Positive kernels for the spin-1 chain with Ising couplings 1/r³, a transverse field and short-range Ising bonds

Each site n ∈ ℤ has a spin Sₙ of length 1 (ħ = 1), and

H = Σₙ Σᵣ J(r) SˣₙSˣₙ₊ᵣ + Σₙ [−2 Sᶻₙ − 1.5 SˣₙSˣₙ₊₁],

with J(r) = 1/r³ for every r ≥ 1. Bound the ground-state energy per site, e, with no cut-off on the range.

Bounds are rounded outwards (lower ones down, upper ones up), and each term of a lower bound is rounded down. Gaps and percentages come from the printed numbers.

For a block of ℓ adjacent spins with total spin T, let Q(ℓ) = (Tˣ)² ≥ 0. Summed over positions, it holds each pair at distance r < ℓ with weight 2(ℓ − r), and each (Sˣₙ)² with weight ℓ. Since J = 1, 1/8, 1/27, 1/64, 1/125, 1/216, … is convex, the numbers a(ℓ) = [J(ℓ − 1) − 2J(ℓ) + J(ℓ + 1)]/2 are positive: a(4) ≈ 0.00689, a(5) ≈ 0.00213, a(6) ≈ 0.000828, a(7) ≈ 0.000376, …. Per site, the sum of a(ℓ)Q(ℓ) over ℓ ≥ 4 is ½G(0) (Sˣₙ)² + Σᵣ G(r) SˣₙSˣₙ₊ᵣ, where G equals J for r ≥ 3 and continues inwards along a straight line, G(2) = 101/1728, G(1) = 23/288 and G(0) = 175/1728. G is called a positive kernel because this operator is nonnegative.

Taking that operator out of H leaves J − G = 265/288 at r = 1 and 115/1728 at r = 2, the short-range terms, and the self-energy −(175/3456) (Sˣₙ)². This is the sum of the translates of

K = −(167/576) (Sˣ₁Sˣ₂ + Sˣ₂Sˣ₃) + (115/1728) Sˣ₁Sˣ₃ − (2/3) (Sᶻ₁ + Sᶻ₂ + Sᶻ₃) − (175/10368) [(Sˣ₁)² + (Sˣ₂)² + (Sˣ₃)²],

and so at least K's lowest level per site. The sectors of K begin at −2.0583 for even parity of the number of steps down from all spins up and −1.593 for odd. So e ≥ −2.0583.

A matrix-product state of bond dimension 24, with blocks of over 49 spins bounded piecewise by Cauchy–Schwarz, gives e ≤ −2.0159. It has ⟨Q(4)⟩ = 2.36, ⟨Q(5)⟩ = 2.95, ⟨Q(6)⟩ = 3.54, ⟨Q(7)⟩ = 4.13 and ⟨Q(12)⟩ = 7.05. Its Σ a(ℓ)⟨Q(ℓ)⟩ over 4 ≤ ℓ ≤ 49 is 0.030, which is 71% of the gap from −2.0159 down to −2.0583.

Using only blocks with ℓ ≥ 6 gives G(0), …, G(4) ≈ 0.0249, 0.0215, 0.0181, 0.0147, 0.01137, so J − G ≈ 0.9785, 0.1069, 0.0223, 0.0043. Sharing each remaining term unevenly among its copies on five spins gives

K = −0.08 Sˣ₁Sˣ₂ − 0.2 Sˣ₂Sˣ₃ − 0.1815 Sˣ₃Sˣ₄ − 0.06 Sˣ₄Sˣ₅ + 0.04 Sˣ₁Sˣ₃ + 0.0269 Sˣ₂Sˣ₄ + 0.04 Sˣ₃Sˣ₅ + 0.0223 Sˣ₂Sˣ₅ + 0.0043 Sˣ₁Sˣ₅ − 0.04 Sᶻ₁ − 0.6 Sᶻ₂ − 0.88 Sᶻ₃ − 0.46 Sᶻ₄ − 0.02 Sᶻ₅ − 0.0124 (Sˣ₃)².

The sectors of K begin at −2.0246 for even parity and −2.008 for odd. So e ≥ −2.0246 − 0.0002 (rounding of the couplings) = −2.0248.

Below, couplings that fit in a cluster are bounded by minimizing over density matrices with equal left and right marginals. The longer ones are each set to their least value, −J(r), or absorbed in a kernel that equals J at those distances. It is the straight line, or an optimized one that may hold any squares of weighted sums of 25 adjacent spins. A gap is the distance to −2.0159 as a fraction of |e| ≈ 2.0159.

spins | ΣJ beyond the cluster | bond by bond | gap | straight line | gap | optimized | gap | its time
3 | 0.077 | −2.099 | 4.1% | −2.050 | 1.7% | −2.040 | 1.2% | 0.07 s
4 | 0.040 | −2.0583 | 2.1% | −2.032 | 0.80% | −2.0258 | 0.49% | 0.1 s
5 | 0.024 | −2.042 | 1.3% | −2.02361 | 0.38% | −2.0205 | 0.23% | 2 s

Altogether −2.0205 ≤ e ≤ −2.0159. The lower bound comes from the table's optimized entry for five spins, by a separate certificate that is not printed. On five spins the optimized kernel leaves a gap of 0.0046, 5.7 times smaller than the 0.0261 from bounding far bonds one by one. The kernels there, and the uncertified means of SˣₙSˣₙ₊ᵣ, are:

r | J | straight-line G | optimized G | mean with the optimized G | in the trial state
0 | – | 0.0249 | 0.0145 | – | –
1 | 1.0 | 0.0215 | 0.0085 | 0.064 | 0.061
2 | 0.13 | 0.0181 | 0.0063 | −0.003 | −0.007
3 | 0.037 | 0.0147 | 0.0054 | −0.011 | −0.010
4 | 0.016 | 0.0114 | 0.0055 | −0.051 | −0.005